An organic radical with 6 nuclei, in a field

An electron spin 1/2 has H = 70 Sᶻ + Σ A S·I (model values, MHz) with 2 × ¹⁴N (I = 1, A = 50), 2 × ¹⁹F (I = 1/2, A = 40) and 2 × ¹H (I = 1/2, A = 1). Bound the lowest energy E at M = Sᶻ + Σ Iᶻ = −1/2 and 5/2.

Bounds are rounded outwards (lower ones down, upper ones up), and the pieces' minima and the coefficients in Hψ/ψ are rounded down. Gains and percentages come from the printed bounds.

A star of bonds has no sign problem, so by Perron–Frobenius each group's total spin K is maximal in the lowest state, K = (2, 1, 1). Give each a piece A S·K + βSᶻ − μm, with m = Sᶻ + Kᶻ. These sum to H − μM if Σβ = 70 + 2μ, and then E ≥ μM + the sum of their minima. Their lower Breit–Rabi levels are −A/4 − μm − ½√(A²(K+½)² + 2Aβm + β²), or AK/2 ± β/2 − μm in the stretched states m = ±(K+½). With μ = 0, β = (30, 39, 1) gives E ≥ −85.000 − 50.869 − 1.281 = −137.15 at every M.

Barta's bound is E ≥ min Hψ/ψ for any ψ > 0, with the off-diagonal elements made negative. View a group as 2K qubits with n up, and take ψ = Π zⁿ. To the diagonal energy, flip-flops add −Σ|A|z(2K − n)/2 with the electron up, and −Σ|A|n/(2z) with it down.

M = −1/2. The basis state Sᶻ = −1/2, Kᶻ = (2, −1, −1) gives E ≤ −(70 + 50×2 − 40×1 − 1×1)/2 = −64.5. With μ = −7 the minima are:
  A = 50, β = 40, at m = 1/2: −12.5 + 3.5 − ½√(125² + 2000 + 40²) ≥ −78.328
  A = 40, β = 22, at m = −1/2: −10 − 3.5 − ½√(60² − 880 + 22²) ≥ −41.802
  A = 1, β = −6, at m = −1/2: −0.25 − 3.5 − ½√(1.5² + 6 + 6²) ≥ −7.077
So E ≥ −78.328 − 41.802 − 7.077 + 3.5 = −123.707. With z = (1.2, 0.77, 1), Hψ/ψ is at least:
  electron up, Σn = 3: −187.3 + 55n₁ + 35.4n₂ + n₃, least at (0, 1, 2): −149.9
  electron down, Σn = 4: 35.5 − 45.834n₁ − 45.975n₂ − n₃, least at (2, 2, 0): −148.118
So E ≥ −149.9 by Barta. Diagonalizing 17 states certifies [−105.087, −105.086], with ⟨Kᶻ⟩ ≈ (0.59, 0.15, −1.00).

M = 5/2. The basis state Sᶻ = −1/2, Kᶻ = (2, 1, 0) gives E ≤ −(70 + 50×2 + 40×1)/2 = −105. With μ = −0.4 the minima are:
  A = 50, β = 29, at m = 3/2: −12.5 + 0.6 − ½√(125² + 4350 + 29²) ≥ −84.039
  A = 40, β = 38.2, at m = 1/2: −10 + 0.2 − ½√(60² + 1528 + 38.2²) ≥ −50.381
  A = 1, β = 2, at m = 1/2: −0.25 + 0.2 − ½√(1.5² + 2 + 2²) ≥ −1.487
So E ≥ −84.039 − 50.381 − 1.487 − 1 = −136.907. With z = (3.88, 5.1, 243), Hψ/ψ is at least:
  electron up, Σn = 6: −870.5 + 122n₁ + 122n₂ + 122n₃, least at (4, 2, 0): −138.5
  electron down, Σn = 7: 35.5 − 31.444n₁ − 23.922n₂ − 0.503n₃, least at (4, 2, 1): −138.623
So E ≥ −138.623 by Barta. Diagonalizing 9 states certifies [−121.3037, −121.3036], with ⟨Kᶻ⟩ ≈ (1.94, 0.98, 0.001).

Each bound's distance from the upper end of E's enclosure, relative to that end's gain below the basis state. The last two bounds optimize a log ψ that is quadratic in the n's:
M | gain | pieces | Barta | quadratic, lower | quadratic, upper
−1/2 | 40.586 | 46% | 110% | −105.25 (0.40%) | −105.086 (<0.01%)
5/2 | 16.3036 | 95.7% | 106% | −121.3037 (<0.01%) | −121.3036 (<0.01%)